Cluster expansion of a lattice gas on the two-layer bcc(110) film: how to share the energy among clusters

The infinite two-layer bcc(110) film consists of the integer points (x, y, z) with z = 0 or 1 and x + y + z even, with metric R² = x² + 2y² + 2z². Each site has an occupation n = 0 or 1, and H = Σ V nᵢnⱼ + Σ W nᵢnⱼnₖ − Σ μ nᵢ, counting each pair once, with couplings labelled by symmetry class. W₁ acts on every image of the triangle (0,0,0), (1,1,0), (1,0,1) (4 per site). W₂ acts on every image of the triangle (0,0,0), (2,0,0), (1,1,0) (2 per site).

class | R² | example | pairs per site
1 | 3 | (0,0,0) to (1,1,0), Δz = 0 | 2
1′ | 3 | (0,0,0) to (1,0,1), Δz = ±1 | 1
2 | 4 | (0,0,0) to (0,1,1), Δz = ±1 | 1

Bound the ground-state energy per site, E₀, for (V₁, V₁′, V₂, W₁, W₂, μ) = (5, −1, 4, 2, −2, 38), (10, 9, 9, 1, 2, 19) and (3, 1, 2, −1, −1, 1).

With spatial averages θ = ⟨n⟩, P = ⟨nᵢnⱼ⟩ and T = ⟨nᵢnⱼnₖ⟩, the energy per site is E = 2V₁P₁ + V₁′P₁′ + V₂P₂ + 4W₁T₁ + 2W₂T₂ − μθ. If a cluster's energy ε averages to E over its symmetry images, then E₀ ≥ min ε. Equal shares divide each coefficient by the number of such terms in the cluster. Optimized shares, from a linear program, move weight between terms that are congruent under the lattice's symmetries. Consistent marginals also allow differences of congruent products that are not in H, which average to zero too. Every bound is checked exactly on all states. The clusters need not be nested, and a site's letter also stands for its value.

sites | cluster | terms in θ, P₁, P₁′, P₂, T₁, T₂ | states up to symmetry
5 | a (1,−1,0), b (0,0,0), c (2,0,0), d (1,1,0), e (1,0,1) | 5, 4, 2, 2, 4, 2 | 18
6 | a (0,0,0), b (2,0,0), c (1,1,0), d (1,0,1), e (0,1,1), f (2,1,1) | 6, 4, 4, 3, 8, 2 | 24
8 | a (0,0,0), b (2,0,0), c (−1,1,0), d (1,1,0), e (−1,0,1), f (1,0,1), g (0,1,1), k (2,1,1) | 8, 6, 6, 4, 12, 4 | 76
9 | a (0,0,0), b (2,0,0), c (1,1,0), d (0,2,0), e (2,2,0), f (1,0,1), g (0,1,1), k (2,1,1), l (1,2,1) | 9, 8, 6, 6, 16, 4 | 168
12 | a (0,0,0), b (2,0,0), c (−1,1,0), d (1,1,0), e (0,2,0), f (2,2,0), g (−1,0,1), k (1,0,1), l (0,1,1), m (2,1,1), o (−1,2,1), p (1,2,1) | 12, 12, 9, 8, 24, 8 | 1120

The 6-site cluster can be checked by hand. The table below lists its states up to symmetry, with their sums of the terms in θ, P₁, P₁′, P₂, T₁, T₂, and their energies.
For (5, −1, 4, 2, −2, 38), equal shares for (θ, P₁, P₁′, P₂, T₁, T₂) are (−19/3, 5/2, −1/4, 4/3, 1, −2), which gives ε₁ ≥ −49/2. Adding −(5/2)cd + (5/4)(ae + bf), which averages to 0, gives ε₁′ ≥ −22.
For (10, 9, 9, 1, 2, 19), equal shares are (−19/6, 5, 9/4, 3, 1/2, 2), which gives ε₂ ≥ −20/3. Adding (2/3)(a + b + e + f) − (4/3)(c + d) + cd − (1/2)(ae + bf), which averages to 0, gives ε₂′ ≥ −5.
For (3, 1, 2, −1, −1, 1), equal shares are (−1/6, 3/2, 1/4, 2/3, −1/2, −1), which gives ε₃ ≥ −1/3. Adding (1/24)(a + b + e + f) − (1/12)(c + d), which averages to 0, gives ε₃′ ≥ −1/4.

abcdef | sums of its terms | 12ε₁ | 12ε₁′ | 12ε₂ | 4ε₂′ | 12ε₃ | 24ε₃′
000000 | 0, 0, 0, 0, 0, 0 | 0 | 0 | 0 | 0 | 0 | 0
000001 | 1, 0, 0, 0, 0, 0 | −76 | −76 | −38 | −10 | −2 | −3
000011 | 2, 0, 0, 0, 0, 0 | −152 | −152 | −76 | −20 | −4 | −6
000100 | 1, 0, 0, 0, 0, 0 | −76 | −76 | −38 | −18 | −2 | −6
000101 | 2, 1, 0, 0, 0, 0 | −122 | −122 | −16 | −8 | 14 | 27
000111 | 3, 2, 0, 0, 0, 1 | −192 | −192 | 30 | 10 | 18 | 36
001001 | 2, 0, 1, 0, 0, 0 | −155 | −155 | −49 | −19 | −1 | −3
001011 | 3, 0, 2, 0, 0, 0 | −234 | −234 | −60 | −20 | 0 | 0
001100 | 2, 0, 0, 1, 0, 0 | −136 | −166 | −40 | −20 | 4 | 4
001101 | 3, 1, 1, 1, 1, 0 | −173 | −203 | 15 | 1 | 17 | 31
001111 | 4, 2, 2, 1, 2, 1 | −234 | −264 | 94 | 30 | 18 | 34
010001 | 2, 0, 0, 1, 0, 0 | −136 | −121 | −40 | −10 | 4 | 10
010010 | 2, 0, 0, 0, 0, 0 | −152 | −152 | −76 | −20 | −4 | −6
010011 | 3, 0, 0, 1, 0, 0 | −212 | −197 | −78 | −20 | 2 | 7
010101 | 3, 1, 1, 1, 1, 0 | −173 | −158 | 15 | 3 | 17 | 34
010110 | 3, 1, 1, 0, 0, 0 | −201 | −201 | −27 | −9 | 15 | 30
010111 | 4, 2, 1, 1, 1, 1 | −243 | −228 | 61 | 21 | 21 | 43
011011 | 4, 1, 2, 1, 1, 0 | −252 | −237 | 4 | 2 | 18 | 37
011101 | 4, 2, 2, 2, 4, 0 | −170 | −185 | 118 | 36 | 26 | 50
011110 | 4, 2, 2, 1, 2, 0 | −210 | −240 | 70 | 22 | 30 | 58
011111 | 5, 3, 3, 2, 5, 1 | −231 | −246 | 197 | 65 | 27 | 53
110011 | 4, 0, 0, 2, 0, 0 | −272 | −242 | −80 | −20 | 8 | 20
110111 | 5, 2, 2, 2, 2, 1 | −294 | −264 | 92 | 32 | 24 | 50
111111 | 6, 4, 4, 3, 8, 2 | −252 | −252 | 324 | 108 | 24 | 48

For (5, −1, 4, 2, −2, 38), take vacancies only where 2x + z ≡ 0 mod 4 (4-site cell). Its moments (θ, P₁, P₁′, P₂, T₁, T₂) are (3/4, 1/2, 1/2, 1/2, 1/4, 1/2), so E₀ ≤ −22. The table gives a lowest state of each cluster under equal shares, and its lower bounds. Gaps, in brackets, are relative to the ordering energy (a uniformly random configuration’s energy minus this one’s), −61/4 + 22 = 27/4. Consistent marginals gain nothing over optimized shares on these clusters.

sites | lowest state | equal | optimized
5 | 11110 | −122/5 (36%) | −67/3 (4.9%)
6 | 110111 | −49/2 (37%) | −22
8 | 01101111 | −45/2 (7.4%) | −22
9 | 110111111 | −241/9 (71%) | −22
12 | 110011110011 | −26 (59%) | −22

So E₀ = −22. On 5 sites equal shares pick 11110, which, averaged over the cluster's symmetries, gives ⟨b⟩ = 1 but ⟨e⟩ = 0, although these are congruent.

For (10, 9, 9, 1, 2, 19), take particles only where x ≡ 0 mod 2 (4-site cell). Its moments are (1/2, 0, 0, 1/2, 0, 0), so E₀ ≤ −5. Gaps, in brackets, are relative to the ordering energy, 1 + 5 = 6. Consistent marginals gain nothing over optimized shares on these clusters.

sites | lowest state | equal | optimized
5 | 01100 | −38/5 (43%) | −19/3 (22%)
6 | 110011 | −20/3 (28%) | −5
8 | 00111001 | −23/4 (13%) | −5
9 | 110110000 | −76/9 (57%) | −5
12 | 010001110011 | −15/2 (42%) | −5

So E₀ = −5.

For (3, 1, 2, −1, −1, 1), take particles only where 2x + z ≡ 0 mod 4 (4-site cell). Its moments are (1/4, 0, 0, 0, 0, 0), so E₀ ≤ −1/4. Gaps, in brackets, are relative to the ordering energy, 1 + 1/4 = 5/4. Consistent marginals gain nothing over optimized shares on these clusters. An entry “same” repeats the bound to its left.

sites | lowest state | equal | optimized
5 | 01100 | −2/5 (12%) | −1/3 (6.7%)
6 | 000011 | −1/3 (6.7%) | −1/4
8 | 00000011 | −1/4 | same
9 | 110110000 | −4/9 (16%) | −1/4
12 | 000000110011 | −1/3 (6.7%) | −1/4

So E₀ = −1/4.

The linear programs for the two largest clusters took 0.08 s on 9 sites and 0.7 s on 12 sites.